Ising model on the rectangular lattice: how to share the energy among clusters

The infinite rectangular lattice consists of the integer points (x, y), with metric R² = x² + 2y². Each site has a spin σ = ±1, and H = Σ J σᵢσⱼ, counting each pair once, with couplings labelled by symmetry class.

class | R² | example | pairs per site
1 | 1 | (0,0) to (1,0) | 1
2 | 2 | (0,0) to (0,1) | 1
4 | 4 | (0,0) to (2,0) | 1

Bound the ground-state energy per site, E₀, for (J₁, J₂, J₄) = (6, −2, 3), (8, 4, 3) and (12, 11, 10).

With spatial averages C = ⟨σᵢσⱼ⟩, the energy per site is E = J₁C₁ + J₂C₂ + J₄C₄. If a cluster's energy ε averages to E over its symmetry images, then E₀ ≥ min ε. Equal shares divide each coefficient by the number of such terms in the cluster. Optimized shares, from a linear program, move weight between terms that are congruent under the lattice's symmetries. Consistent marginals also allow differences of congruent products that are not in H, which average to zero too. Every bound is checked exactly on all states. The clusters need not be nested, and a site's letter also stands for its value.

sites | cluster | terms in C₁, C₂, C₄ | states up to symmetry
5 | a (0,−1), b (−1,0), c (0,0), d (1,0), e (0,1) | 2, 2, 1 | 18
6 | a (0,0), b (1,0), c (2,0), d (0,1), e (1,1), f (2,1) | 4, 3, 2 | 24
8 | a (−1,0), b (0,0), c (1,0), d (2,0), e (−1,1), f (0,1), g (1,1), k (2,1) | 6, 4, 4 | 76
10 | a (−1,0), b (0,0), c (1,0), d (2,0), e (3,0), f (−1,1), g (0,1), k (1,1), l (2,1), m (3,1) | 8, 5, 6 | 288
12 | a (−2,0), b (−1,0), c (0,0), d (1,0), e (2,0), f (3,0), g (−2,1), k (−1,1), l (0,1), m (1,1), o (2,1), p (3,1) | 10, 6, 8 | 1072

The 5-site cluster can be checked by hand. The table below lists its states up to symmetry and a flip of all spins, with their sums of the terms in C₁, C₂, C₄, and their energies.
For (6, −2, 3), equal shares for (C₁, C₂, C₄) are (3, −1, 3), which gives ε₁ ≥ −5.
For (8, 4, 3), equal shares are (4, 2, 3), which gives ε₂ ≥ −9.
For (12, 11, 10), equal shares are (6, 11/2, 10), which gives ε₃ ≥ −21.

abcde | sums of its terms | ε₁ | ε₂ | 2ε₃
+++++ | 2, 2, 1 | 7 | 15 | 66
++++− | 2, 0, 1 | 9 | 11 | 44
+++−+ | 0, 2, −1 | −5 | 1 | 2
+++−− | 0, 0, −1 | −3 | −3 | −20
++−++ | −2, −2, 1 | −1 | −9 | −26
++−+− | −2, 0, 1 | −3 | −5 | −4
++−−+ | 0, −2, −1 | −1 | −7 | −42
+−+−+ | −2, 2, 1 | −5 | −1 | 18
+−−−+ | 2, −2, 1 | 11 | 7 | 22

For (6, −2, 3), take σ = −1 only where x ≡ 0 mod 2 (2-site cell). Its moments (C₁, C₂, C₄) are (−1, 1, 1), so E₀ ≤ −5. The table gives a lowest state of each cluster under equal shares, and its lower bounds. Gaps, in brackets, are relative to the ordering energy (a uniformly random configuration’s energy minus this one’s), 5. Consistent marginals gain nothing over optimized shares on these clusters. An entry “same” repeats the bound to its left.

sites | lowest state | equal | optimized
5 | +++−+ | −5 | same
6 | ++−++− | −5 | same
8 | +−−++−−+ | −7 (40%) | −5
10 | +−++−+−++− | −6 (20%) | −5
12 | +−−++−+−−++− | −31/5 (24%) | −5

So E₀ = −5. On 8 sites equal shares pick +−−++−−+, which, averaged over the cluster's symmetries, gives ⟨bc⟩ = 1 but ⟨ab⟩ = −1, although these are congruent.

For (8, 4, 3), take σ = −1 only where x + y ≡ 0 mod 2 (2-site cell). Its moments are (−1, −1, 1), so E₀ ≤ −9. Gaps, in brackets, are relative to the ordering energy, 9. Consistent marginals gain nothing over optimized shares on these clusters.

sites | lowest state | equal | optimized
5 | ++−++ | −9 | same
6 | +−+−+− | −9 | same
8 | +−−+−++− | −29/3 (7.4%) | −9
10 | +−++−−+−−+ | −9 | same
12 | +−+−+−−+−+−+ | −9 | same

So E₀ = −9.

For (12, 11, 10), take σ = −1 only where x + 2y ≡ 0, 1 mod 4 (4-site cell). Its moments are (0, −1, −1), so E₀ ≤ −21. Gaps, in brackets, are relative to the ordering energy, 21. Consistent marginals gain nothing over optimized shares on these clusters.

sites | lowest state | equal | optimized
5 | ++−−+ | −21 | same
6 | ++−−−+ | −21 | same
8 | +−−+−++− | −25 (19%) | −21
10 | ++−−+−−++− | −21 | same
12 | +−−++−−++−−+ | −117/5 (11%) | −21

So E₀ = −21.

The linear programs for the two largest clusters took 0.1 s on 10 sites and 0.8 s on 12 sites.